A spin glass with local fields on the simple cubic lattice, repeating every 27 sites

The infinite simple cubic lattice consists of the integer points (x, y, z), with metric R² = x² + y² + z². Spins σ = ±1 have H = −Σ J σσ′ − Σ η σ, with bonds on the pairs at R² = 1. The couplings have periods (3,0,0), (0,3,0) and (0,0,3). A cell's sites are a (0,0,0), b (1,0,0), c (2,0,0), d (0,1,0), e (1,1,0), f (2,1,0), g (0,2,0), h (1,2,0), i (2,2,0), j (0,0,1), k (1,0,1), l (2,0,1), m (0,1,1), n (1,1,1), o (2,1,1), p (0,2,1), q (1,2,1), r (2,2,1), s (0,0,2), t (1,0,2), u (2,0,2), v (0,1,2), w (1,1,2), x (2,1,2), y (0,2,2), z (1,2,2), A (2,2,2). Two letters name a bond, which may cross into the next cell. Unless listed, J = 1 and η = 0.

Sample 1: J = −1 on ac, ad, as, eh, jm, jp, kn, mo, or, su, vw; η = −1 on b, e, g; η = 1 on y; η = −2 on x, A; η = 2 on d, s, v.
Sample 2: J = −1 on as, be, dm, eh, fx, jm, kn, lo, qz, su, sv; η = −1 on j, m; η = 1 on b, y, z; η = −2 on a, g, l, p; η = 2 on h.
Sample 3: J = −1 on ad, aj, bk, de, dv, ir, jm, mp, nw, qz, su, vw, yz; η = −1 on c, e, q; η = 1 on u; η = −2 on g, k; η = 2 on d, y.
Sample 4: J = −1 on aj, dg, eh, fo, or, sv, tu, yA; η = −1 on d, f; η = 1 on w; η = −2 on t; η = 2 on e, n.

Bound each sample's ground-state energy per cell, E₀, over all configurations of the infinite lattice.

Per cell, E = −S + 2W, where S is the sum of the strengths |J| and |η|, and W is that sum over the broken (positive) terms. A loop with a negative product of J, or a path [a…b] with a negative product of J and its two end fields, must break one of these terms. If such loops and paths are weighted so that those through each term add to at most its strength, their total weight is at most W. Those tried here repeat no letter, paths have at most 6 terms, and loops must close in the infinite lattice.

Sample 1 has S = 95. Its shortest candidates have 3 terms ([de], [dg], [gy], [vx], [yA]), and the best weights give W ≥ 4. Breaking de, vx, yA, g in every cell (a single letter is a field) would pay for these, but gives agpj no break. Allowing up to 4, 5, 6 terms (54, 152, 877 candidates) gives 43/3, 47/3, 16.
The certificate puts weight 1 on [dg], [vx], [yA], agys, abed, aclj, efih, jmvs, jkqp, knwt, orAx, vwzy, [bts], [dfx], monqrp, [enmdv]. So E₀ ≥ −95 + 2·16 = −63.
Setting σ = +1 only on d, m, s, v breaks ac, de, df, dg, eh, jp, js, kn, mn, mp, or, st, sy, vx, vy, y, so W = 16 and E₀ = −63. The shortest loops and paths proved 25% of W.

Sample 2 has S = 96. Its shortest candidates have 3 terms ([ab], [gh], [gy], [jm], [py]), and the best weights give W ≥ 4. Breaking ab, gh, jm, y in every cell would pay for these, but gives agys no break. Allowing up to 4, 5 terms (62, 193 candidates) gives 15, 16.
The certificate puts weight 1 on [gy], [gh], abts, bcfe, denm, ehzw, fiAx, knwt, loxu, qrAz, suAy, [bkl], [pyz], [ajmp], [hirl], [jsvm]. So E₀ ≥ −96 + 2·16 = −64.
Setting σ = +1 only on s breaks be, dm, eh, fx, jm, js, kn, lo, qz, st, sy, b, h, y, z, so W = 16 and E₀ = −64. The shortest loops and paths proved 25% of W.

Sample 3 has S = 93. Its shortest candidates have 3 terms ([cu], [dg], [gy]), and the best weights give W ≥ 3. Breaking cu, dg, gy in every cell would pay for these, but gives admj no break. Allowing up to 4, 5 terms (50, 129 candidates) gives 31/2, 16.
The certificate puts weight 1 on [dg], [gy], agpj, acfd, dewv, firo, jlom, knwt, mpyv, qrAz, stzy, suxv, [ebk], [klu], [ciAy], [dmnq]. So E₀ ≥ −93 + 2·16 = −61.
Setting σ = +1 only on d, m breaks aj, bk, df, dg, ir, mn, mo, mv, nw, qz, su, vw, yz, u, y, so W = 16 and E₀ = −61. The shortest loops and paths proved 19% of W.

Sample 4 has S = 90. Its shortest candidates have 3 terms ([de], [ef], [tw]), and the best weights give W ≥ 3. Breaking de, ef, tw in every cell would pay for these, but gives admj no break. Allowing up to 4 terms (45 candidates) gives 12.
The certificate puts weight 1 on [de], [ef], [tw], advs, abkj, bcut, cfol, dgpm, ehzw, norq, vxAy, [nkt]. So E₀ ≥ −90 + 2·12 = −66.
Setting σ = +1 on the whole cell breaks aj, dg, eh, fo, or, sv, tu, yA, d, f, t, so W = 12 and E₀ = −66. The shortest loops and paths proved 25% of W.

All this took 0.5 s, with the cell's loops and paths already listed.